A Delsarte–Yudin test of a Reed–Solomon code of length 4 and dimension 2 over GF(11) as a ground state of 1/(r² + 1) on S³⁹

N = 121 classical particles lie on the unit sphere in ℝ⁴⁰, and r is the chord between two. The energy E sums 1/(r² + 1) over all 7260 pairs, and E₀ is its minimum. The candidate is the values of all polynomials of degree below 2 over GF(11) at 4 fixed points, with each symbol replaced by a vertex of a regular simplex in ℝ¹⁰ centred at 0 and the whole vector normalized.

Bounds are rounded outwards (lower ones down, upper ones up). Unlike other decimals, differences from a bound (also as percentages) use its printed value.

Words that differ in w places have the inner product 1 − (11/40)w. Any 2 symbols determine a word, so inclusion–exclusion counts its partners as 40 at w = 3, 80 at w = 4.

With t = x·y = 1 − r²/2, a pair has f(t) = 1/(3 − 2t). The zonal polynomials of S³⁹ are P₁ = t, P₂ = (40t² − 1)/39, P₃ = (14t³ − t)/13, P₄ = (616t⁴ − 84t² + 1)/533, … Decimals are calculated from unrounded values, and then rounded.
t | partners n | f | P₂ | P₃ | P₄
−1/10 | 80 | 5/16 | −1/65 | 43/6500 | 277/666250
7/40 | 40 | 20/53 | 3/520 | −3199/416000 | −0.0018663
So E/N = ½ Σ n f = 2125/106. The candidate's structure factors S_k = 1 + Σ n P_k are S₁ = 0, S₂ = 0, S₃ = 2541/2080, S₄ = 0.95861, so it's a 2-design. Any configuration's S_k are sums of squares, and for h = Σ c_k P_k,
2E/N = 121c₀ − h(1) + Σ n (f − h) + Σ_(k≥1) c_k S_k.
A bound needs h ≤ f and c₁, c₂, … ≥ 0.

Interpolating f at its own −1/10, −1/10, 7/40, 7/40 gives Newton coefficients 5/16, 25/128, 125/848, 625/5618, and h = 242385/719104 + 0.2299588 P₁ + (26325/179776) P₂ + (8125/78652) P₃. It proves E₀/N ≥ 19.9840, and misses the candidate by (c₃S₃)/2 ≈ 0.063.

In an ideal 3-design, the 120 partners would have Σt = −1, Σt² = 81/40, Σt³ = −1. Gauss quadrature puts them at the roots of 3200t² + 1560t − 41, with weights 7.44, 112.56. The divided differences of f at −41/80, −41/80, 1/40, 1/40 are
order 0: 40/161, 40/161, 20/59, 20/59
order 1: 3200/25921, 1600/9499, 800/3481
order 2: 0.08369629, 64000/560441
order 3: 0.05674325
Newton's products expand as
t + 41/80 = 41/80 + P₁
(t + 41/80)² = 1841/6400 + (41/40) P₁ + (39/40) P₂
(t + 41/80)²(t − 1/40) = 4719/256000 + (13819/44800) P₁ + (39/40) P₂ + (13/14) P₃
So h = 0.3368381 + 0.2267437 P₁ + 0.1369285 P₂ + 0.05269016 P₃. The slack f − h = (5120000/90231001)(t + 41/80)²(t − 1/40)²/(3/2 − t) is nonnegative on [−1, 1). Hence E₀/N ≥ (121c₀ − h(1))/2 ≈ (121 × 0.3368381 − 0.7532)/2, and
20.0021 ≤ E₀/N ≤ 20.0472.

These bounds differ by 0.0451, which is 25% of the 0.182 saved over random positions. Of the slack, 8.4% comes from t = −1/10, 20.2% from t = 7/40 and 71.4% from S₃.

Lower degrees give 19.88 (degree 1, contacts at −0.008) and 19.979 (degree 2, contacts at −1, 0.009).